An electron in a nanocrystal of cubic symmetry with 32 facets

In nm, the crystal is cut out by x + y + z ≤ 3 and 3x + y + z ≤ 7, with their images under every permutation and sign change of x, y and z. Bound the lowest eigenvalue λ of the continuum −∇² with hard walls, and the confinement energy 38.1λ/m meV for an effective mass of m = 0.2 electron masses.

Bounds are rounded outwards (lower ones down, upper ones up). Gaps, percentages and energies in meV come from the printed bounds.

facet | copies | corners | area | distance from (0, 0, 0) | copies×area/distance
x + y + z = 3 | 8 | (2, 1, 0), (1, 2, 0), (0, 2, 1), (0, 1, 2), (1, 0, 2), (2, 0, 1) | 3√3 | √3 | 24
3x + y + z = 7 | 24 | (7/3, 0, 0), (2, 1, 0), (2, 0, 1) | √11/6 | 7√11/11 | 44/7

The volume is 24 + 28/3 = 100/3, and a ball of that volume has a lower level (Faber–Krahn), so λ ≥ 2.476. A trial state that is constant on scaled copies of the surface gives λ ≤ π²Σ(area/distance)/(3×volume) ≈ π²×30.286/(3×33.333), at most 2.990.

The section at height z or −z has the area S = 46/3 − 20z/3 − 2z²/3 for 0 ≤ z ≤ 1, 18 − 12z + 2z² for 1 ≤ z ≤ 2 and 98 − 84z + 18z² for 2 ≤ z ≤ 7/3. By Faber–Krahn in the plane it costs at least V = (2.4048255…)²π/S, so the lowest level of −f″ + Vf is a lower bound. With each slab's least V, integrate −f″ + Vf = 2.25f downwards from f(7/3) = 0:

down to z | largest S | V ≥ | −f′/f
2.3 | 0.02000 | 908 | 39
2.2 | 0.3200 | 56.7 | 10.1
2.1 | 0.9800 | 18.5 | 5.95
2 | 2.000 | 9.08 | 4.18
1.9 | 2.420 | 7.50 | 3.33
1.8 | 2.880 | 6.30 | 2.81
1.7 | 3.380 | 5.37 | 2.44
1.6 | 3.920 | 4.63 | 2.15
1.5 | 4.500 | 4.03 | 1.92
1.4 | 5.120 | 3.54 | 1.72
1.3 | 5.780 | 3.14 | 1.54
1.2 | 6.480 | 2.80 | 1.39
1.1 | 7.220 | 2.51 | 1.24
1 | 8.000 | 2.27 | 1.10
0.9 | 8.793 | 2.06 | 0.978
0.8 | 9.573 | 1.89 | 0.858
0.7 | 10.34 | 1.75 | 0.744
0.6 | 11.09 | 1.63 | 0.634
0.5 | 11.83 | 1.53 | 0.528
0.4 | 12.56 | 1.44 | 0.425
0.3 | 13.27 | 1.36 | 0.322
0.2 | 13.97 | 1.30 | 0.219
0.1 | 14.66 | 1.23 | 0.114
0 | 15.33 | 1.18 | 0.0070

With no node and f still growing at the middle, λ ≥ 2.25. Among states even under x → −x, y → −y and z → −z, Liu's Crouzeix–Raviart bound (7734 faces) puts the first two levels above 2.51 and 6.91. Given the second, Lehmann–Goerisch turns each Ritz upper bound into a lower one, here with polynomials on 36 tetrahedra:

degree | functions | lower | upper | gap/upper | time
2 | 67 | 2.623 | 2.679 | 2.1% | 10 ms
3 | 204 | 2.6433 | 2.6452 | 0.072% | 30 ms
4 | 458 | 2.64398 | 2.64447 | 0.019% | 50 ms
6 | 1461 | 2.644196 | 2.644281 | 0.0032% | 0.2 s

With 2.644196 ≤ λ ≤ 2.644281, the energy is 503.719 to 503.736 meV, of which Faber–Krahn proves 94% and the slices 85%. The lowest level that is odd under x → −x lies in [5.3414, 5.3433], by the same method, so it is 513.80 to 514.18 meV higher.